Building the Kantorovich potential of six electrons on 11 sites of a kagome lattice

A finite lattice model has six electrons, at most one per site. Along two unit vectors at 60°, the sites are A (3,0), B (2,1), C (3,1), D (4,1), E (1,2), F (3,2), G (0,3), H (1,3), J (2,3), K (3,3), L (1,4):

     A
    B C D
   E   F
  G H J K
     L

The softened Coulomb pair energy 500/√(r² + 9) is rounded to w = 158, 144, 139, 125, 118, 109 at squared distances r² = 1, 3, 4, 7, 9, 12. The mean occupations are ρ = A 0.2, B 0.3, C 0.2, D 0.3, E 0.7, F 0.7, G 0.9, H 0.7, J 0.7, K 0.9, L 0.4. A plan is a mixture of configurations (lists of occupied sites) with these means, and V is the least mean repulsion of any plan. No quantum state with these occupations has less.

The pair energies are
    B   C   D   E   F   G   H   J   K   L
A 158 158 144 139 139 118 125 125 118 109
B     158 139 158 144 139 144 139 125 125
C         158 144 158 125 139 144 139 125
D             125 158 109 125 139 144 118
E                 139 158 158 144 125 139
F                     125 144 158 158 139
G                         158 139 118 144
H                             158 139 158
J                                 158 158
K                                     144

Given any potential u on the sites, call a configuration's repulsion minus its sum of u its net energy. If c is the lowest of the 462 net energies, averaging gives V ≥ c + Σ u_i ρ_i. Start from u = 0. The lowest configurations are ABDGKL, ADEGKL, so V ≥ c = 158 + 144 + 118 + 118 + 109 + 139 + 139 + 125 + 125 + 109 + 144 + 118 + 118 + 144 + 144 = 1952.

If every lowest configuration has at most k electrons in a set S, but ρ(S) > k, raising u on S by δ gains δ(ρ(S) − k), until a fuller configuration ties. Each step scans many sets for an S with a large gain. It lists the configurations that are lowest, then one that ties with them soonest and its present net energy. A site written twice counts double, and is raised by 2δ.
1. S = BCEFHJ has ρ = 3.3 but gets 1 from ABDGKL, ADEGKL. ABFGHK has 3 there, at 2052, so δ = 100/2 = 50. Now u = (0, 50, 50, 0, 50, 50, 0, 50, 50, 0, 0), c = 1902, V ≥ 2067.
2. S = DEFGHJKL has ρ = 5.3 but gets at most 5 from ABDGKL, ABFGHK, ACEGJK, ADEGKL. DEFGHK has 6 there, at 2083 − 50 − 50 − 50 = 1933, so δ = 31. Now u = (0, 50, 50, 31, 81, 81, 31, 81, 81, 31, 31), c = 1747, V ≥ 2076.3.
3. S = BCFGHJKL has ρ = 4.8 but gets at most 4 from ADEGKL, DEFGHK. BDFGHJ has 5 there, at 2118 − 50 − 31 − 81 − 31 − 81 − 81 = 1763, so δ = 16. Now u = (0, 66, 66, 31, 81, 97, 47, 97, 97, 47, 47), c = 1683, V ≥ 2089.1.
4. S = ACEHJKL has ρ = 3.8 but gets at most 3 from BDFGHJ, DEFGHK. AEFGHK has 4 there, at 2061 − 81 − 97 − 47 − 97 − 47 = 1692, so δ = 9. Now u = (9, 66, 75, 31, 90, 97, 47, 106, 106, 56, 56), c = 1656, V ≥ 2096.3.
5. S = BEGHJKL has ρ = 4.6 but gets 4 from AEFGHK, AEFGJK, CEFGHK, DEFGHK. BDEHKL has 5 there, at 2066 − 66 − 31 − 90 − 106 − 56 − 56 = 1661, so δ = 5. Now u = (9, 71, 75, 31, 95, 97, 52, 111, 111, 61, 61), c = 1636, V ≥ 2099.3.
6. S = BEFGHJL has ρ = 4.4 but gets 4 from AEFGHK, AEFGJK, BDEHKL, BDGHJK, CEFGHK, DEFGHK, DEGHJK. BEFGJK has 5 there, at 2127 − 71 − 95 − 97 − 52 − 111 − 61 = 1640, so δ = 4. Now u = (9, 75, 75, 31, 99, 101, 56, 115, 115, 61, 65), c = 1620, V ≥ 2100.9.
7. S = FHJKL has ρ = 3.4 but gets 3 from AEFGHK, AEFGJK, BDEHKL, BDGHJK, BEFGJK, CEFGHK, DEFGHJ, DEFGHK, DEGHJK. AEFHKL has 4 there, at 2073 − 9 − 99 − 101 − 115 − 61 − 65 = 1623, so δ = 3. Now u = (9, 75, 75, 31, 99, 104, 56, 118, 118, 64, 68), c = 1611, V ≥ 2102.1.
8. S = CJL has ρ = 1.3 but gets at most 1 from AEFGHK, AEFGJK, AEFHKL, AFGHJK, BDEHKL, BDGHJK, BEFGJK, BEFHKL, BFGHJK, CEFGHK, DEFGHJ, DEFGHK, DEGHJK. CEFGKL has 2 there, at 2080 − 75 − 99 − 104 − 56 − 64 − 68 = 1614, so δ = 3. Now u = (9, 75, 78, 31, 99, 104, 56, 118, 121, 64, 71), c = 1608, V ≥ 2103.
9. S = JL has ρ = 1.1 but gets at most 1 from AEFGJK, AEFHKL, AFGHJK, BDEHKL, BDGHJK, BEFGJK, BEFHKL, BFGHJK, CEFGHK, CEFGKL, DEFGHJ, DEGHJK. AEFHJL has 2 there, at 2132 − 9 − 99 − 104 − 118 − 121 − 71 = 1610, so δ = 2. Now u = (9, 75, 78, 31, 99, 104, 56, 118, 123, 64, 73), c = 1606, V ≥ 2103.2.
10. S = ABEGGHL has ρ = 4.1 but gets 4 from AEFGJK, AEFHJL, AEFHKL, AFGHJK, BDEHKL, BDGHJK, BEFGJK, BEFHKL, BFGHJK, CEFGJL, CEFGKL, DEFGHJ, DEFGJL, DEGHJK. AEFGKL has 5 there, at 2012 − 9 − 99 − 104 − 56 − 64 − 73 = 1607, so δ = 1. Now u = (10, 76, 78, 31, 100, 104, 58, 119, 123, 64, 74), c = 1602, V ≥ 2103.3.

The lowest configurations can now be mixed into ρ, and such a plan attains the bound:
probability | configuration | repulsion | sum of u
0.3 | BFGHJK | 2146 | 544
0.3 | DEGHJK | 2097 | 495
0.1 | AEFGKL | 2012 | 410
0.1 | AEFHKL | 2073 | 471
0.1 | CEFGJL | 2139 | 537
0.1 | CEFGKL | 2080 | 478
Hence V = 0.3·2146 + 0.3·2097 + 0.1·2012 + 0.1·2073 + 0.1·2139 + 0.1·2080 = 2103.3, which is 161.49 below the mean field, Σ_{i<j} w_ij ρ_i ρ_j = 2264.79. Relative to that 161.49, the gap was 94% initially, 17% after step 2, 2.5% after step 5, 0.19% after step 8 and 0.062% after step 9.

Other starting points would have given:
trial potential | u, rounded | lowest | V ≥ | gap
the Hartree potential Σ_{j≠i} w_ij ρ_j | 748, 802, 824, 760, 761, 769, 693, 786, 790, 702, 795 | ABCDHL | 1898.7 | 127%
the Fermi–Amaldi potential, 5/6 of Σ_{j≠i} w_ij ρ_j | 623, 668, 686, 633, 634, 641, 577, 655, 658, 585, 662 | ABCDHL | 1930.3 | 107%
the potential of ρ less the one unit of charge nearest the site (its own first) | 626, 691, 697, 649, 713, 722, 677, 739, 742, 686, 700 | CEFGKL | 2099.5 | 2.4%